20 spins with all-to-all anisotropic exchange: bounds from sums of squares

20 spins ½ in a fully symmetric state have ferromagnetic couplings along x and ferromagnetic ones along y, in a field (0, 0, 50). On the 21 states of S = 10, with [S_x, S_y] = iS_z,
H = −2 S_x² − 3 S_y² − 50 S_z.
Bound the lowest eigenvalue E.

Bounds are rounded outwards (lower ones down, upper ones up). Gaps and percentages come from the printed numbers, unless stated otherwise.

A coherent state along the unit vector n has ⟨S_x²⟩ = 95 n_x² + 5, so ⟨H⟩ = −190 n_x² − 285 n_y² − 500 n_z − 25. At n = (0, 0.48, √0.7696), E ≤ −529.298. At the unrounded minimum the curvatures of ⟨H⟩/S are 13.14 and 19.00, so harmonic fluctuations would lower its −529.2982 by (√19.00 − √13.14)²/4, to −529.4329 (uncertified). With m the projection on the unrounded best n, the states m = 9 and 8 lie 16.1 and 35.1 above m = 10, and |⟨10|H|8⟩| ≈ 2.13. Mixing m ≥ 8 gives E ≤ −529.4418, m ≥ 6 gives E ≤ −529.5195, m ≥ 2 gives E ≤ −529.7137 and m ≥ −6 gives E ≤ −530.0757.

Berezin–Lieb. H is an integral over coherent-state projectors, which resolve the identity, of a function found by S_x → 11 n_x and S_x² → 11·11.5 n_x² − 5.5. So E is at least that function's minimum on the sphere. The function is −253 n_x² − 379.5 n_y² − 550 n_z + 27.5. Adding 379.5 (n² − 1) and completing squares, E ≥ 27.5 − 379.5 − 275²/379.5 ≥ −551.276.

Real squares. Adding 3 times the Casimir S_x² + S_y² + S_z² = 110 gives H + 330 = S_x² + 3 S_z² − 50 S_z. Completing each square, E ≥ −330 − 25²/3 ≥ −538.334. Equality would need the sharp values S_x = 0 and S_z ≈ 8.33, against ΔS_x ΔS_y ≥ |⟨S_z⟩|/2 ≈ 4.165.

Complex squares are positive too, and bring in the commutators:
A = 1.01 S_x + 0.1 iS_y, A†A = 1.0201 S_x² + 0.01 S_y² − 0.101 S_z,
B = 3.01 S_z − 24.95, B†B = 9.0601 S_z² − 150.199 S_z + 622.5025.
With 3.01 times the Casimir,
H + 331.1 = 1.01 S_x² + 0.01 S_y² + 3.01 S_z² − 50 S_z = A†A/1.01 + B†B/3.01 + r S_y² − 24.95²/3.01,
where r = 0.01 − 0.1²/1.01 ≈ 9.9×10⁻⁵ > 0. So E ≥ −331.1 − 24.95²/3.01 ≥ −537.912.

Diagonalization gives E ≤ −530.075800, which is about 0.778 below the best coherent state's −529.2982. Gaps are shares of that 0.778. The ground state's unrounded moments give ⟨A†A/1.01⟩ ≈ 1.4, ⟨B†B/3.01⟩ ≈ 6.4 and ⟨r S_y²⟩ ≈ 0.0023. The harmonic estimate is too high by 83%. The best sums of squares of polynomials of degree d in the spin give these bounds, beside the (uncertified) moments of their dual solutions. Each row has its own certificate, which isn't printed, so d = 1 can beat the rounded squares above.
d | operators | E ≥ | gap | ⟨S_x²⟩ | ⟨S_y²⟩ | ⟨S_z²⟩ | ⟨S_z⟩ | time
1 | 4 | −537.907185 | 1007% | 0.42 | 40.90 | 68.68 | 8.29 | 20 ms
2 | 9 | −530.116953 | 5.3% | 2.02 | 23.48 | 84.50 | 9.11 | 50 ms
3 | 16 | −530.076486 | 0.088% | 2.08 | 23.22 | 84.70 | 9.13 | 0.2 s
4 | 25 | −530.075802 | 0.00026% | 2.08 | 23.21 | 84.71 | 9.13 | 0.5 s
exact | – | −530.075801 | – | 2.08 | 23.21 | 84.71 | 9.13 | –

For other spins, with the linear terms multiplied by S/10, the energy, that scale and each method's gap are below. The row S = 10 uses the figures above, and the others unrounded ones.
S | E ≤ | scale | Berezin–Lieb | real squares | d = 1 | d = 2
5/2 | −37.746 | 0.247 | 2796% | 618% | 520% | ≤0.01%
5 | −138.616 | 0.746 | 1537% | 465% | 419% | 0.083%
10 | −530.075 | 0.778 | 2725% | 1061% | 1007% | 5.3%
20 | −2074.921 | 0.221 | 18557% | 8327% | 8106% | 112%
40 | −8215.636 | 0.109 | 72894% | 34549% | 34067% | 185%